Casimir bounds for Cu₉ as a tube of 3 stacked triangles

All 9 sites are Cu²⁺ (s = 1/2). H = Σ J Sᵢ·Sⱼ over 15 bonds (model values, cm⁻¹):
J = 100 on 1–4, 2–5, 3–6, 4–7, 5–8, 6–9
J = 40 on 1–2, 1–3, 2–3, 4–5, 4–6, 5–6, 7–8, 7–9, 8–9
Bound E₀, the lowest of its 512 energies, by splitting H into solvable pieces.

Bounds are rounded outwards (lower ones down, upper ones up). Gaps, the slack and its shares come from the printed numbers.

If H is a sum of pieces, E₀ is at least the sum of their lowest eigenvalues. S(A) sums the spins on the sites A, so S(A)² = Σ s(s+1) + 2Σ Sᵢ·Sⱼ. Two such spins of sizes a and b, coupled to c (written a ⊗ b → c), have S(A)·S(B) = [c(c+1) − a(a+1) − b(b+1)]/2. Images are under the 12 symmetries generated by (2 3)(5 6)(8 9), (1 2)(4 5)(7 8) and (1 7)(2 8)(3 9).

Minimizing each bond, E₀ ≥ −9×40×(1/2)×(1/2 + 1) − 6×100×(1/2)×(1/2 + 1) = −720. That would need S₄·S(1,5,6,7) = −4×0.75 = −3, below its minimum −1.5.

A star is a site with some of its neighbours. A linear program shares the couplings among stars:
  20 S₄·S(1,5,6,7) ≥ −20×(1/2)×(2 + 1) = −30; likewise S₅·S(2,4,6,8) and S₆·S(3,4,5,9)
  20 S₁·S(2,3,4) ≥ −20×(1/2)×(3/2 + 1) = −25; likewise S₂·S(1,3,5), S₃·S(1,2,6), S₇·S(4,8,9), S₈·S(5,7,9) and S₉·S(6,7,8)
  60 S₄·S(1,7) ≥ −60×(1/2)×(1 + 1) = −60; likewise S₅·S(2,8) and S₆·S(3,9)
Pairs in several pieces get their full J: 2×20 = 40 on 1–2, 4–5; 60 + 2×20 = 100 on 1–4 (and pairs equivalent by symmetry). So E₀ ≥ −3×30 − 6×25 − 3×60 = −420. No weights do better: ⟨Sᵢ·Sⱼ⟩ = −0.375 on 1–2, 1–3, 2–3, 7–8, 7–9, 8–9; −0.5 on 1–4, 2–5, 3–6, 4–7, 5–8, 6–9; −0.25 on 4–5, 4–6, 5–6 obeys all such inequalities at this energy. But it makes S(1,2,3)² = 2.25 + 2×(−3×0.375) = 0, below its minimum 0.75.

Adding triangles:
  20 S₄·S(1,5,7) ≥ −20×(1/2)×(3/2 + 1) = −25; likewise S₄·S(1,6,7), S₅·S(2,4,8), S₅·S(2,6,8), S₆·S(3,4,9) and S₆·S(3,5,9)
  20 S(1,2,3)² ≥ 20×(1/2)×(3/2) = 15; likewise S(7,8,9)²
  60 S₄·S(1,7) ≥ −60×(1/2)×(1 + 1) = −60; likewise S₅·S(2,8) and S₆·S(3,9)
Pairs in several pieces get their full J: 60 + 2×20 = 100 on 1–4; 2×20 = 40 on 4–5 (and pairs equivalent by symmetry). Subtract the squares' s(s+1) terms, 120×0.75 = 90. So E₀ ≥ −6×25 + 2×15 − 3×60 − 90 = −390. Bicliques such as S(1,5)·S(2,4) gain nothing.

S(A)², S(B)² and S(A)·S(B) commute, so mixed pieces are solvable too, bonded or not:
  (2040/199) S(1…9)² ≥ (2040/199)×(1/2)×(3/2) = 1530/199
  −(2040/199) S₁·S(5…9) + (340/199) S(5…9)² is least at 1/2 ⊗ 3/2 → 2: −(2040/199)×(3/4) + (340/199)×(15/4) = −255/199 [6 images]
  (1120/199) S₄·S(1,5,6,7) + (140/199) S(1,5,6,7)² is least at 1/2 ⊗ 2 → 3/2: (1120/199)×(−3/2) + (140/199)×6 = −840/199 [3 images]
  (13340/199) S₄·S(1,7) − (140/199) S(1,7)² is least at 1/2 ⊗ 1 → 1/2: (13340/199)×(−1) − (140/199)×2 = −13620/199 [3 images]
  −(3680/199) S₄·S(2,3) + (920/199) S(2,3)² is least at 1/2 ⊗ 1 → 3/2: −(3680/199)×(1/2) + (920/199)×2 = 0 [6 images]
Pairs in several pieces get their full J: 4080/199 + 1840/199 + 3×680/199 = 40 on 1–2; 13340/199 + 4080/199 + 1120/199 + 2×680/199 = 100 on 1–4; 4080/199 + 2×680/199 + 280/199 − 2040/199 − 3680/199 = 0 on 1–5; 4080/199 + 280/199 − 280/199 − 2×2040/199 = 0 on 1–7; 4080/199 − 2×2040/199 = 0 on 1–8; 4080/199 + 2×1120/199 + 2×680/199 + 280/199 = 40 on 4–5 (and pairs equivalent by symmetry). Subtract the squares' s(s+1) terms, (40440/199)×(3/4) = 30330/199. So E₀ ≥ 1530/199 − 6×255/199 − 3×840/199 − 3×13620/199 − 30330/199 = −73710/199.

Any state's mean energy bounds E₀ from above. A collinear state with 2, 4, 6, 8 down frustrates 1–3, 4–6, 7–9 and gives −6×25 − 6×10 + 3×10 = −180. In a coupled state Sᵢ acts as gᵢS(A) (projection theorem), with g = 1 at first. Joining A to B adds the energy K times the product S(A)·S(B), where K = Σ J gᵢgⱼ over the bonds between them:
  Align S(1,7) to 1: g = 1/2.
  Align S(2,8) to 1: g = 1/2.
  Align S(3,9) to 1: g = 1/2.
  S(2,8) with S₅, 1 ⊗ 1/2 → 1/2: product (0.75 − 2 − 0.75)/2 = −1, K = 2×100×(1/2) = 100, energy −100; g scales by (2 − 1)/0.75 = 4/3 and −1/3.
  S(2,5,8) with S(3,9), 1/2 ⊗ 1 → 1/2: product (0.75 − 0.75 − 2)/2 = −1, K = 2×40×(1/2)×(2/3) = 80/3, energy −80/3; g scales by (0.75 − 1)/0.75 = −1/3 and 4/3.
  S(2,3,5,8,9) with S₆, 1/2 ⊗ 1/2 → 0: product (0 − 0.75 − 0.75)/2 = −0.75, K = 2×100×(2/3) + 40×(1/9) = 1240/9, energy −310/3.
  S(1,7) with S₄, 1 ⊗ 1/2 → 1/2: product (0.75 − 2 − 0.75)/2 = −1, K = 2×100×(1/2) = 100, energy −100.
So E₀ ≤ −2×100 − 80/3 − 310/3 = −330, with S = 1/2 carried by S(1,4,7).

method | certified E₀ | relative gap to −342.34
15 bonds | ≥ −720.00 | 110%
+ 57 stars | ≥ −420.00 | 23%
+ 3 triangles | ≥ −390.00 | 14%
+ 6 bicliques | ≥ −390.00 | 14%
19 pieces as above | ≥ −370.41 | 8.2%
SDP, ⟨O†O⟩ ≥ 0 for O linear in the spins (6 moments, <0.1 s) | ≥ −585.01 | 71%
SDP, O quadratic (48 moments, 0.1 s) | ≥ −351.83 | 2.8%
collinear | ≤ −180.00 | 47%
coupled | ≤ −330.00 | 3.6%
diagonalization (blocks ≤ 48, <0.1 s) | −342.35 to −342.34 | 0

Uncertified ⟨Sᵢ·Sⱼ⟩, averaged over images, in one of the degenerate ground states (coupled state in brackets): −0.169 (−0.111) on 1–2, −0.481 (−0.500) on 1–4, −0.108 (−0.028) on 4–5. The last split's slack, −342.34 + 370.41 = 28.07, divides among its pieces by how far their means in that state (from unrounded correlations) exceed their minima:
piece | mean | minimum | share with images
−(3680/199) S₄·S(2,3) + (920/199) S(2,3)² | 1.74 | 0 | 37%
−(2040/199) S₁·S(5…9) + (340/199) S(5…9)² | 0.18 | −255/199 | 31%
(13340/199) S₄·S(1,7) − (140/199) S(1,7)² | −65.94 | −13620/199 | 27%
(1120/199) S₄·S(1,5,6,7) + (140/199) S(1,5,6,7)² | −3.79 | −840/199 | 5%
(2040/199) S(1…9)² | 1530/199 | 1530/199 | 0%

Diagonalization finds S = 1/2 for the ground state. It puts other total spins, led by 3/2, above −293.56, so at least 48.78 cm⁻¹ higher.